Seven quantum particles joined as a network of 13 bonds: bounds from springs

Seven distinguishable particles of mass 1 move in the two-dimensional continuum at zero total momentum. They are bonded along 15, 16, 17, 23, 26, 27, 34, 37, 45, 46, 47, 56, 57, and H = Σpᵢ²/2mᵢ + Σ_bonds v(r), with ħ = 1. Bound the ground-state energy E for v = ln r and v = r^(3/2).

Bounds are rounded outwards (lower ones down, upper ones up), and the constants in their formulas in the safe direction. Percentages come from the printed numbers.

If the kinetic energy is at least Σap², with each p conjugate to its bond, then E is at least the sum of the lowest levels e(a) of ap² + v. The naive split divides each particle's 1/2m equally among its bonds. Any springs kr²/2 on the bonds give a split that wastes nothing: if their ground state has ⟨r²⟩ = D on a bond, then a = kD²/2 and p = Σₗ⟨rₗ·r⟩pₗ/⟨r²⟩ (optimized Hall–Post). In the tables D, a and e are rounded down in turn, and sums count each bond of a row. For k = 1 the normal modes' z = ω² solve z⁶ − 26z⁵ + 275z⁴ − 1512z³ + 4548z² − 7076z + 4431 = 0, and are 2.07, 3.26, 3.77, 4.80, 5.49, 6.61, so Σω = ΣD ≈ 12.29.
bonds | naive a | D | a
15 | 1/6 + 1/8 = 7/24 | 0.957972 | 0.458855
16 | 1/6 + 1/8 = 7/24 | 0.973923 | 0.474263
17 | 1/6 + 1/10 = 4/15 | 0.953890 | 0.454953
23 | 1/6 + 1/6 = 1/3 | 1.020906 | 0.521124
26 | 1/6 + 1/8 = 7/24 | 1.005318 | 0.505332
27 | 1/6 + 1/10 = 4/15 | 0.945494 | 0.446979
34 | 1/6 + 1/8 = 7/24 | 0.984562 | 0.484681
37 | 1/6 + 1/10 = 4/15 | 0.935964 | 0.438014
45 | 1/8 + 1/8 = 1/4 | 0.917183 | 0.420612
46 | 1/8 + 1/8 = 1/4 | 0.927568 | 0.430191
47 | 1/8 + 1/10 = 9/40 | 0.875018 | 0.382828
56 | 1/8 + 1/8 = 1/4 | 0.909374 | 0.413480
57 | 1/8 + 1/10 = 9/40 | 0.883682 | 0.390446

For v = ln r, scaling gives e(a) ≥ 0.526508 + (ln a)/2. The best springs obey k ∝ 1/D, solved by iteration (0.06 s) and rounded.
bond | naive e | e at k = 1 | tuned k | D | a | e
15 | −0.0896 | 0.13699 | 0.89 | 1.00603 | 0.45038 | 0.12767
16 | −0.0896 | 0.15351 | 0.87 | 1.03355 | 0.46467 | 0.14329
17 | −0.1344 | 0.13272 | 0.9 | 1.00165 | 0.45148 | 0.12889
23 | −0.0228 | 0.20062 | 0.81 | 1.11163 | 0.50046 | 0.18039
26 | −0.0896 | 0.18523 | 0.83 | 1.08478 | 0.48835 | 0.16814
27 | −0.1344 | 0.12388 | 0.89 | 1.00708 | 0.45132 | 0.12871
34 | −0.0896 | 0.16437 | 0.86 | 1.04613 | 0.47058 | 0.14961
37 | −0.1344 | 0.11375 | 0.91 | 0.98936 | 0.44536 | 0.12207
45 | −0.1667 | 0.09348 | 0.95 | 0.94292 | 0.42232 | 0.09551
46 | −0.1667 | 0.10474 | 0.93 | 0.96702 | 0.43483 | 0.11010
47 | −0.2194 | 0.04642 | 1 | 0.89835 | 0.40351 | 0.07273
56 | −0.1667 | 0.08493 | 0.95 | 0.94473 | 0.42394 | 0.09742
57 | −0.2194 | 0.05627 | 0.99 | 0.90603 | 0.40634 | 0.07622
Summing over bonds gives E ≥ −1.7233 (naive), 1.59691 (k = 1) and 1.60075 (tuned k). Parabolas α + 1.24 kr²/2 that touch v lie above it, so envelope theory gives Σα + Σω ≤ −7.2456 + 11.6811 × √1.24, and E ≤ 5.7620. A Gaussian with variances sD has ⟨H⟩ ≤ 2.9203/s + 6.5 ln s + 0.71073, so E ≤ 2.0100 at s = 0.449. Write it as exp(−ρ²/4s). Any function of this hyperradius ρ sees at most −0.97344∇² + 13 ln ρ − 14.884 in 12 dimensions, the operator that reproduces those terms, so E ≤ 1.9222.
Thus 1.60075 ≤ E ≤ 1.9222. Relative to ⟨T⟩ = 6.5, the three splits fall short by 56%, 5.0% and 4.9%, and the envelope misses by 59%. Tuning the springs closes 1% of the gap left at k = 1.

For v = r^(3/2), scaling gives e(a) ≥ 1.88446 a^(3/7). The best springs obey k ∝ 1/D^(1/4), solved by iteration (0.06 s) and rounded.
bond | naive e | e at k = 1 | tuned k | D | a | e
15 | 1.111 | 1.349555 | 0.98 | 0.966731 | 0.457938 | 1.348398
16 | 1.111 | 1.368793 | 0.97 | 0.986213 | 0.471718 | 1.365640
17 | 1.069 | 1.344624 | 0.98 | 0.962955 | 0.454368 | 1.343883
23 | 1.176 | 1.425200 | 0.96 | 1.038254 | 0.517426 | 1.420857
26 | 1.111 | 1.406528 | 0.96 | 1.021736 | 0.501093 | 1.401459
27 | 1.069 | 1.334473 | 0.98 | 0.956974 | 0.448741 | 1.336725
34 | 1.111 | 1.381600 | 0.97 | 0.996928 | 0.482024 | 1.378349
37 | 1.069 | 1.322936 | 0.98 | 0.946473 | 0.438947 | 1.324143
45 | 1.040 | 1.300149 | 0.99 | 0.922397 | 0.421154 | 1.300867
46 | 1.040 | 1.312757 | 0.98 | 0.936726 | 0.429953 | 1.312446
47 | 0.994 | 1.248746 | 1 | 0.879856 | 0.387073 | 1.254661
56 | 1.040 | 1.290655 | 0.99 | 0.916622 | 0.415896 | 1.293881
57 | 0.994 | 1.259336 | 1 | 0.887633 | 0.393946 | 1.264161
Summing over bonds gives E ≥ 13.935 (naive), 17.345352 (k = 1) and 17.345470 (tuned k). Parabolas α + 1.65 kr²/2 that touch v lie above it, so envelope theory gives Σα + Σω ≤ 2.597 + 12.164 × √1.65, and E ≤ 18.222. A Gaussian with variances sD has ⟨H⟩ ≤ 3.04096/s + 19.4128 s^(3/4), so E ≤ 17.364 at s = 0.409. Functions of its hyperradius see at most −1.01366∇² + 3.05766 ρ^(3/2) in 12 dimensions, so E ≤ 17.359.
Thus 17.345470 ≤ E ≤ 17.359. Relative to the best upper bound, the three splits fall short by 20%, 0.079% and 0.078%, and the envelope misses by 5.0%. Tuning the springs closes under 1% of the gap left at k = 1.